Sharing the kinetic energy among the terms of the potential −10/r − 2/√r + ln r in two dimensions

In the continuum in two dimensions, H = −∇² + V(r) (ħ = 1, mass ½), with V(r) = −10/r − 2/√r + ln r. Bound the lowest level E for |m| = 1, |m| = 2 and |m| = 4 by splitting H into three one-term problems. Errors, in brackets, are relative to the kinetic energy.

Bounds are rounded outwards (lower ones down, upper ones up), and the scaled levels ε are rounded down. Errors come from the printed numbers.

Give each term a share x of T = −∇². The lowest level of a sum is at least the sum of the lowest levels, which by scaling are 100ε/x for −10/r, 2^(4/3) ε/x^(1/3) for −2/√r and [ε − ½ ln(1/x)] for ln r. Each ε is the level for coefficients of unit size. It depends on λ, where the centrifugal term is (λ² − ¼)/r². For −1/r, ε = −1/(1 + 2λ)². Validated node counts bound ε from below in the other cases. The best shares make ⟨T⟩ equal in the pieces' own ground states. Next, λ²/r² can have its own shares y, so that a piece's kinetic part is proportional to x(−d²/dr² − 1/(4r²)) + yλ²/r², and its own λ is λ√(y/x). The best y make the pieces agree on ⟨1/r²⟩ too. Moments are uncertified, as is a piece's slack, which is its energy in the true state minus its lowest level. Errors are measured from the middle of the true level's interval.

For |m| = 1, λ = 1, and the true level has −14.73999 < E < −14.73998, ⟨T⟩ ≈ 13.5 and ⟨1/r²⟩ ≈ 8.91. With ε = −1/9, −0.34284 and 1.38618, equal shares give −33.33 − 1.25 + 0.84, or E ≥ −33.8 (141%), and ⟨T⟩ ≈ 100, 1.25 and 1.50. Shares 0.9072, 0.0558 and 0.037 give −12.2477 − 2.2608 − 0.2622, or E ≥ −14.771 (0.23%), with ⟨T⟩ ≈ 13.5, 13.5 and 13.5, and ⟨1/r²⟩ ≈ 9.00, 8.32 and 7.84. With both kinds of share:
term | x | y | own λ | ε | level | ⟨1/r²⟩ | share of slack
−10/r | 0.874 | 0.9244 | 1.0284 | −0.107017 | −12.24451 | 8.91 | 13%
−2/√r | 0.071 | 0.0479 | 0.82137 | −0.370538 | −2.25486 | 8.91 | 20%
ln r | 0.055 | 0.0277 | 0.70967 | 1.20192 | −0.24829 | 8.92 | 67%
This sums to E ≥ −14.7477 (0.057%), so y removes 75% of the error. The radial function r exp(−½r/b) has ⟨H⟩ ≈ 0.25/b² − 3.333333/b − 1.107784/√b + 1.25612 + ln b. At b = 0.136 that is 13.51644 − 24.50980 − 3.00390 − 0.73898, so E ≤ −14.7362 (0.028%).

For |m| = 2, λ = 2, and the true level has −5.61773 < E < −5.61772, ⟨T⟩ ≈ 5.79 and ⟨1/r²⟩ ≈ 1.14. With ε = −0.04, −0.248875 and 1.84437, equal shares give −12.000 − 0.904 + 1.295, or E ≥ −11.61 (103%), and ⟨T⟩ ≈ 36.0, 0.904 and 1.50. Shares 0.8309, 0.0828 and 0.0863 give −4.8141 − 1.4388 + 0.6194, or E ≥ −5.634 (0.28%), with ⟨T⟩ ≈ 5.79, 5.79 and 5.79, and ⟨1/r²⟩ ≈ 1.16, 1.11 and 1.07. With both kinds of share:
term | x | y | own λ | ε | level | ⟨1/r²⟩
−10/r | 0.75 | 0.8512 | 2.1307 | −0.0361251 | −4.81668 | 1.15
−2/√r | 0.11 | 0.076 | 1.6624 | −0.27285 | −1.43494 | 1.15
ln r | 0.14 | 0.0728 | 1.4422 | 1.61477 | 0.63171 | 1.15
This sums to E ≥ −5.6200 (0.039%), so y removes 86% of the error. The radial function r² exp(−½(r/b)^1.1) has ⟨H⟩ ≈ 0.4061155/b² − 2.547007/b − 0.986504/√b + 1.45636 + ln b. At b = 0.265 that is 5.78306 − 9.61135 − 1.91635 + 0.12833, so E ≤ −5.6163 (0.025%).

For |m| = 4, λ = 4, and the true level has −1.0868584 < E < −1.0868583, ⟨T⟩ ≈ 2.58 and ⟨1/r²⟩ ≈ 0.141. With ε = −1/81, −0.170467 and 2.39627, equal shares give −3.704 − 0.620 + 1.847, or E ≥ −2.48 (54%), and ⟨T⟩ ≈ 11.1, 0.620 and 1.50. Shares 0.692, 0.114 and 0.194 give −1.78406 − 0.88589 + 1.57632, or E ≥ −1.0937 (0.27%), with ⟨T⟩ ≈ 2.58, 2.59 and 2.58, and ⟨1/r²⟩ ≈ 0.143, 0.140 and 0.137. With both kinds of share:
term | x | y | own λ | ε | level | ⟨1/r²⟩
−10/r | 0.57 | 0.709 | 4.4611 | −0.0101573 | −1.781982 | 0.141
−2/√r | 0.14 | 0.111 | 3.5617 | −0.18219 | −0.884142 | 0.141
ln r | 0.29 | 0.18 | 3.1514 | 2.19778 | 1.578843 | 0.142
This sums to E ≥ −1.08729 (0.017%), so y removes 94% of the error. The radial function r⁴ exp(−½(r/b)^1.1) has ⟨H⟩ ≈ 0.448150597/b² − 1.48693845/b − 0.76149384/√b + 1.955698 + ln b. At b = 0.417 that is 2.5772222 − 3.5657996 − 1.1792296 + 1.0810289, so E ≤ −1.086778 (0.0031%).